Glauber dynamics of the Ising model with mixed couplings on the square bilayer

Every site of the square bilayer (each site has 4 in-plane bonds and 1 interlayer bond) has a spin + or −. A configuration's weight has a factor 5/4 per in-plane bond with equal spins and 1/6 per interlayer bond with equal spins. At rate 1 each site is redrawn given the rest. Bound the generator's least nonzero decay rate Δ, for all large periodic systems whose sides are multiples of 6 cells.

All bounds and ranges are rounded outwards (lower limits down, upper ones up). The percentage width comes from the printed bounds.

Dobrushin's bound. A one-site difference between two coupled copies heals at rate 1. It spreads to a neighbour no faster than its influence, the total variation by which it changes that neighbour's law. So Δ ≥ 1 − Σ influence. Throughout, outside neighbours are treated as independent, even if shared or adjacent, which only adds cases. A site's law, as one neighbour (the partner) changes, with one row for each value of its odds:
other neighbours | odds +:− without the partner | P(+) if the partner is +, − | influence (decimals rounded up)
in-plane bond:
in-plane +++, interlayer + | 125:384 | 625/2161, 25/121 | 0.0827
in-plane +++, interlayer − | 375:32 | 1875/2003, 75/83 | 0.0325
in-plane ++−, interlayer + | 5:24 | 25/121, 1/7 | 54/847
in-plane ++−, interlayer − | 15:2 | 75/83, 6/7 | 27/581
in-plane +−−, interlayer + | 2:15 | 1/7, 8/83 | 27/581
in-plane +−−, interlayer − | 24:5 | 6/7, 96/121 | 54/847
in-plane −−−, interlayer + | 32:375 | 8/83, 128/2003 | 0.0325
in-plane −−−, interlayer − | 384:125 | 96/121, 1536/2161 | 0.0827
interlayer bond:
in-plane ++++ | 625:256 | 625/2161, 1875/2003 | 0.6469
in-plane +++− | 25:16 | 25/121, 75/83 | 0.6971
in-plane ++−− | 1:1 | 1/7, 6/7 | 5/7
in-plane +−−− | 16:25 | 8/83, 96/121 | 0.6971
in-plane −−−− | 256:625 | 128/2003, 1536/2161 | 0.6469
With the largest influences rounded up, 1 − (4·0.0827 + 1·5/7) is about −0.045, so it fails.

Pairs. Minus the generator is a sum H of projectors hₓ = 1 − (conditional average over site x), which commute unless adjacent, so H² ≥ H + Σ{h,h′} over bonds. Also {h,h′} ≥ −c(h + h′), with c the two sites' maximal correlation given the rest. The largest distinct values:
bond | their odds without each other | joint weights | c²
in-plane | 125:384, 125:384 | [[15625,38400], [38400,147456]] | 0.006824
interlayer | 1:1, 1:1 | [[1,6], [6,1]] | 35²/(7·7·7·7) = 25/49
So the largest c on each bond equals the largest influence, and this gains nothing on Dobrushin.

The coefficient of h may depend on the other sites, which h leaves alone. An exact check shows {h,h′} + ah + a′h′ ≥ 0 with these a, listed by the site's odds without its partner, for partner +, −:
in-plane bond: 125:384 → 0.083, 0.085; 375:32 → 0.033, 0.033; 384:125 → 0.085, 0.083; 5:24 → 0.064, 0.066; 15:2 → 0.047, 0.047; 24:5 → 0.066, 0.064; 32:375 → 0.033, 0.033; 2:15 → 0.047, 0.047
interlayer bond: 625:256 → 0.611, 0.81; 25:16 → 0.665, 0.768; 256:625 → 0.81, 0.611; 1:1 → 0.715, 0.715; 16:25 → 0.768, 0.665
Over its bonds, a site's a add up, for example, to 4·0.083 + 0.611 = 0.943 amid in-plane ++++, interlayer +; 0.085 + 3·0.064 + 0.665 = 0.942 amid in-plane +++−, interlayer +; 2·0.066 + 2·0.047 + 0.715 = 0.941 amid in-plane ++−−, interlayer +; 0.033 + 3·0.047 + 0.768 = 0.942 amid in-plane +++−, interlayer −; 0.033 + 3·0.047 + 0.768 = 0.942 amid in-plane +−−−, interlayer +; 0.085 + 3·0.064 + 0.665 = 0.942 amid in-plane +−−−, interlayer −; 4·0.083 + 0.611 = 0.943 amid in-plane −−−−, interlayer −. The largest possible sum is 0.943, so Δ ≥ 0.057.

Clusters. A semidefinite program shares the products in H² among the bonds and the connected sets of k sites, so that each set's Σb{h,h′} + Σah is ≥ 0 for every boundary. Then Δ ≥ 1 − Σa, summed over the sets that contain a site.
k | shapes | boundary cases | Δ ≥ (each a constant) | Δ ≥ (each a depends on the neighbours) | unknowns in the latter | seconds
2 | 2 | 51 | fails (≈ −0.045) | 0.0608 | 26 | 0.04
3 | 2 | 427 | 0.0201 | 0.0703 | 107 | 0.7
4 | 7 | 4042 | 0.0724 | 0.0842 | 299 | 54
Without the positive products of non-neighbours, k = 4 gives 0.0829.

Upper bound. Δ ≤ ⟨H²⟩/⟨H⟩ for any test function. Take Σεₓuₓ, with u = 1, −1 on +, − and ε changing sign across interlayer bonds only. With dₓ = hₓuₓ, the ratio is 1 + 2Σ_bonds Re(ε*ε′)⟨dd′⟩/Σ_sites |ε|²⟨d²⟩. Each average lies between its extremes over all boundary conditions of a surrounding patch:
patch | ⟨d²⟩ | ⟨dd′⟩ in-plane | ⟨dd′⟩ interlayer | Δ ≤
10 sites (0.02 s) | 0.398 to 0.496 | −0.0316 to −0.0177 | 0.288 to 0.326 | 0.277
14 sites (0.04 s) | 0.424 to 0.462 | −0.0265 to −0.02 | 0.296 to 0.322 | 0.187
20 sites (0.7 s) | 0.432 to 0.458 | −0.0238 to −0.0218 | 0.304 to 0.317 | 0.146
Per cell, the last is 1 + (−8·0.0218 − 2·0.304)/(2·0.458). So 0.0842 ≤ Δ ≤ 0.146, a width of 42% of the upper bound.